One- and two-photon Jaynes–Cummings model with a Stark term: bounds on ⟨a†a⟩

A doublet (σz = ±1, σ₊ = σ₋† = |↑⟩⟨↓|) couples to an untruncated oscillator a. In units of a's quantum,
H = a†a + 1.5σz + 0.1σz a†a + 0.1(a²σ₊ + a†²σ₋) + 0.6(aσ₊ + a†σ₋).
Enclose ⟨a†a⟩ in the lowest of the states that H connects to |1,↓⟩ (one quantum).

Bounds are rounded outwards (lower ones down, upper ones up), and pivots are rounded down. Widths come from the printed numbers.

a²σ₊ annihilates |1,↓⟩, and aσ₊ and a†²σ₋ alternately generate |1,↓⟩, |0,↑⟩, |2,↓⟩, |1,↑⟩, |3,↓⟩, …. In this chain d(n) = ⟨n|H|n⟩ and β(n) = ⟨n−1|H|n⟩², counting sites from 0.
|j+1,↓⟩: d(2j) = (j+1) − 1.5 − 0.1(j+1) = 0.9j − 0.6, β(2j) = 0.01j(j+1).
|j,↑⟩: d(2j+1) = j + 1.5 + 0.1j = 1.1j + 1.5, β(2j+1) = 0.36(j+1).
Thus d = −0.6, 1.5, 0.3, 2.6, 1.2, 3.7, 2.1, 4.8, … and β = 0, 0.36, 0.02, 0.72, 0.06, 1.08, 0.12, 1.44, ….

The lowest state is a trial state for H + εa†a, whose lowest level therefore obeys E(ε) ≤ E(0) + ε⟨a†a⟩. So E(0) is needed from above, and E(±ε) from below. The state ψ = (100, −27, 4, −1) has Σψ² = 10746 and Σdψ² = −6000 + 1093.5 + 4.8 + 2.6 = −4899.1, and the links subtract 2(2700√0.36 + 108√0.02 + 4√0.72) ≥ 3277.3, so ⟨H⟩ ≤ (−4899.1 − 3277.3)/10746 ≤ −0.7608. Its own value of a†a, (10000 + 32 + 1)/10746 ≈ 0.934, is no bound.

For ε = 0.05, d(2j) = 0.95j − 0.55 and d(2j+1) = 1.15j + 1.5. For any weight q > 0, a link can lower the energy by at most qψ(n)² + (β/q)ψ(n−1)², by a completed square. So H ≥ diag R, with R(n) = d(n) − q(n) − β(n+1)/q(n+1) and q(0) = 0. The weights q(2j) = 0.32(j+1) and q(2j+1) = 0.9(j+1) give, for n ≥ 1,
R(2j) = 0.95j − 0.55 − 0.32(j+1) − 0.4 = 0.63j − 1.27,
R(2j+1) = 1.15j + 1.5 − 0.9(j+1) − 0.03125(j+1) = 0.21875j + 0.56875.
Beyond site 3, R(n) ≥ R(4) = −0.01 ≥ x = −0.7144, so there the pivots of H − x, eliminated inwards by p(n) = d(n) − x − β(n+1)/p(n+1), are at least q(n). From q(4) = 0.96, rounding down:
p(3): 3.3644 − 0.06/0.96 → 3.3019
p(2): 1.1144 − 0.72/3.3019 → 0.8963
p(1): 2.2144 − 0.02/0.8963 → 2.192
p(0): 0.1644 − 0.36/2.192 → 0.0001
All are positive, so E(0.05) ≥ −0.7144.

For ε = −0.05, d(2j) = 0.85j − 0.65 and d(2j+1) = 1.05j + 1.5. The same q gives R(2j) = 0.53j − 1.37 and R(2j+1) = 0.11875j + 0.56875. Beyond site 3, R(n) ≥ R(4) = −0.31 ≥ x = −0.8079, and from q(4) = 0.96:
p(3): 3.3579 − 0.06/0.96 → 3.2954
p(2): 1.0079 − 0.72/3.2954 → 0.7894
p(1): 2.3079 − 0.02/0.7894 → 2.2825
p(0): 0.1579 − 0.36/2.2825 → 0.0001
So E(−0.05) ≥ −0.8079.

Hence ⟨a†a⟩ ≥ (−0.7144 + 0.7608)/0.05 = 0.928 and ⟨a†a⟩ ≤ (−0.7608 + 0.8079)/0.05 = 0.942. With more digits in the energies, and ⟨a†a⟩ ≈ 0.935 as the scale:
last site kept | ε | lower | upper | width/⟨a†a⟩
1 | ±0.1 | 0.90 | 1.81 | 0.97
1 | ±0.01 | 0.72 | 1.15 | 0.46
1 | ±0.001 | −1.16 | 3.02 | 4.5
3 | ±0.1 | 0.9320 | 0.9377 | 0.0061
3 | ±0.01 | 0.9338 | 0.9360 | 0.0024
3 | ±0.001 | 0.927 | 0.943 | 0.017
6 | ±0.1 | 0.9321 | 0.9376 | 0.0059
6 | ±0.01 | 0.93464 | 0.93519 | 5.9e-4
6 | ±0.001 | 0.934890 | 0.934947 | 6.1e-5

The curvature −E″(0) ≈ 0.054 adds about 0.054|ε| to the width at small ε, while errors in the energies are divided by |ε|. From the row with last site 6 and ε = ±0.001, 0.934890 ≤ ⟨a†a⟩ ≤ 0.934947.